The equation of state of the t–J–V model on a chain with four-rings and four sites per cell

Spin-½ electrons move on an infinite one-dimensional lattice with sites A, B, C and D in each cell, and the operators c are projected so that no site is doubly occupied. Each cell's bonds, with the far end's cell offset in brackets, are of five types:
  α: A–C
  β: B–C
  γ: C–D
  δ: A–A(1)
  ζ: A–D(1), D–A(1)
Coordination numbers are 5 for A, 1 for B, and 3 for C and D.

  H = Σ_bonds [−t T_ij + V n_i n_j + J(S_i·S_j − (1/4) n_i n_j)],

with T_ij = Σ_σ (c†_iσ c_jσ + h.c.), n_i = n_i↑ + n_i↓ and S_i the spin at i. Here t = 1, V = 2 and J = 0.5. Let e(n) be the ground-state energy per site at n electrons per site. What do bounds on it prove about the chemical potential, the charge gap at n = 3/4 and phase separation?

Bounds are rounded outwards (lower ones down, upper ones up), the lines' intercepts down and trial values Φ up. Percentages come from the printed numbers.

Lower bounds come from Anderson's argument. In a symmetry-averaged state equivalent terms have equal means, so one cell of H − μ Σ n_i has the same mean as any cluster operator h with the same total coefficient for each type of term. That mean is at least the lowest level of h over all particle numbers. The coefficients are optimized on the sites A0 B0 C0 D0 A1, and then on A0 C0 D0 A1 B1 C1 D1 A2 C2 D2, there with T_ij and S_i·S_j allowed on further pairs, in 7 s a point. Sites are named by position, so B1 is site B of cell 1. Upper bounds are from matrix-product states of bond dimension up to 56. The gap between the two is given relative to the energy that the upper bound gains over uncorrelated sites, filled at random.

At n = 3/4, with sites numbered from 1 as listed, the coefficients on five sites, at μ = 6.63, round to
  h = −T_13 − T_23 − T_34 − T_15 − 2 T_45 + 0.5 S_1·S_3 + 0.5 S_2·S_3 + 0.5 S_3·S_4 + 0.5 S_1·S_5 + S_4·S_5 + 1.875 n_1 n_3 + 1.875 n_2 n_3 + 1.875 n_3 n_4 + 1.875 n_1 n_5 + 3.75 n_4 n_5 − 2.53 n_1 − 4.1 n_5 − 6.63 n_2 − 6.63 n_3 − 6.63 n_4.
With 0, 1, 2, … electrons the lowest levels are about 0.00, −8.53, −15.29, −19.026, −19.025, −16.66. The proved minimum gives e ≥ [−19.0262 + 6.63 × 3]/4 ≥ 0.215. A separate certificate, not shown, has less rounded coefficients, and its own minimum over all particle numbers gives 0.216.

The table's other lower bounds, including all those on 10 sites, come from separate certificates that are not shown. Unless stated otherwise, what follows uses the better lower bound in each row. Each certificate holds at every density, as a line of slope μ below e(n).
n | lower bound, 5 sites | lower bound, 10 sites | upper bound | uncorrelated sites | gap | the better bound's line
1/8 | −0.473 | −0.405 | −0.369 | 0.044 | 8.7% | −0.143 − 2.099n
1/4 | −0.713 | −0.571 | −0.523 | 0.176 | 6.9% | −0.393 − 0.712n
3/8 | −0.830 | −0.616 | −0.539 | 0.396 | 8.2% | −0.696 + 0.213n
1/2 | −0.746 | −0.504 | −0.428 | 0.703 | 6.7% | −1.333 + 1.658n
5/8 | −0.522 | −0.162 | −0.107 | 1.099 | 4.6% | −2.681 + 4.03n
3/4 | 0.216 | 0.429 | 0.472 | 1.582 | 3.9% | −3.549 + 5.304n
7/8 | 1.098 | 1.272 | 1.317 | 2.153 | 5.4% | −6.155 + 8.488n
Exactly, e(0) = 0.

Since e is convex, its slopes on either side of n lie between those of any chords to a lower and a higher density. The best chords give:
  n = 1/8: μ ≥ (−0.405 − 0)/0.125 ≥ −3.24 and μ ≤ (−0.523 + 0.405)/0.125 ≤ −0.94
  n = 1/4: μ ≥ (−0.571 + 0.369)/0.125 ≥ −1.62 and μ ≤ (−0.539 + 0.571)/0.125 ≤ 0.26
  n = 3/8: μ ≥ (−0.616 + 0.523)/0.125 ≥ −0.75 and μ ≤ (−0.428 + 0.616)/0.125 ≤ 1.51
  n = 1/2: μ ≥ (−0.504 + 0.539)/0.125 ≥ 0.28 and μ ≤ (−0.107 + 0.504)/0.125 ≤ 3.18
  n = 5/8: μ ≥ (−0.162 + 0.428)/0.125 ≥ 2.12 and μ ≤ (0.472 + 0.162)/0.125 ≤ 5.08
  n = 3/4: μ ≥ (0.429 + 0.107)/0.125 ≥ 4.28 and μ ≤ (1.317 − 0.429)/0.125 ≤ 7.11
  n = 7/8: μ ≥ (1.272 − 0.472)/0.125 ≥ 6.40
The charge gap at n = 3/4, the jump of the slope, is at most 7.11 − 4.28 = 2.83. Chords cannot show that it is positive.

If two densities coexist, e is linear between them. That rules out these pairs, and any that enclose them:
  0 and 1/4: mixed with weights 1/2 and 1/2, they have energy at least −0.286, but e(1/8) ≤ −0.369;
  1/8 and 3/8: mixed with weights 1/2 and 1/2, they have energy at least −0.511, but e(1/4) ≤ −0.523;
  1/4 and 1/2: mixed with weights 1/2 and 1/2, they have energy at least −0.538, but e(3/8) ≤ −0.539;
  3/8 and 5/8: mixed with weights 1/2 and 1/2, they have energy at least −0.389, but e(1/2) ≤ −0.428;
  1/2 and 3/4: mixed with weights 1/2 and 1/2, they have energy at least −0.038, but e(5/8) ≤ −0.107;
  5/8 and 7/8: mixed with weights 1/2 and 1/2, they have energy at least 0.555, but e(3/4) ≤ 0.472.

At a given μ the density minimizes e − μn. A line a + sn and a trial value Φ of e − μn then require a + (s − μ)n ≤ Φ.
  At μ = 0 the state with n = 3/8 reaches −0.539, so n ≥ (−0.539 + 0.393)/(−0.712) ≥ 0.20 and n ≤ (−0.539 + 1.333)/1.658 ≤ 0.48.
  At μ = 2 the state with n = 1/2 reaches −1.428, so n ≥ (−1.428 + 0.696)/(0.213 − 2) ≥ 0.40 and n ≤ (−1.428 + 2.681)/(4.03 − 2) ≤ 0.62.
  At μ = 4.5 the state with n = 5/8 reaches −2.919, so n ≥ (−2.919 + 1.333)/(1.658 − 4.5) ≥ 0.55 and n ≤ (−2.919 + 3.549)/(5.304 − 4.5) ≤ 0.79.
  At μ = 6.5 the state with n = 3/4 reaches −4.403, so n ≥ (−4.403 + 3.549)/(5.304 − 6.5) ≥ 0.71 and n ≤ (−4.403 + 6.155)/(8.488 − 6.5) ≤ 0.89.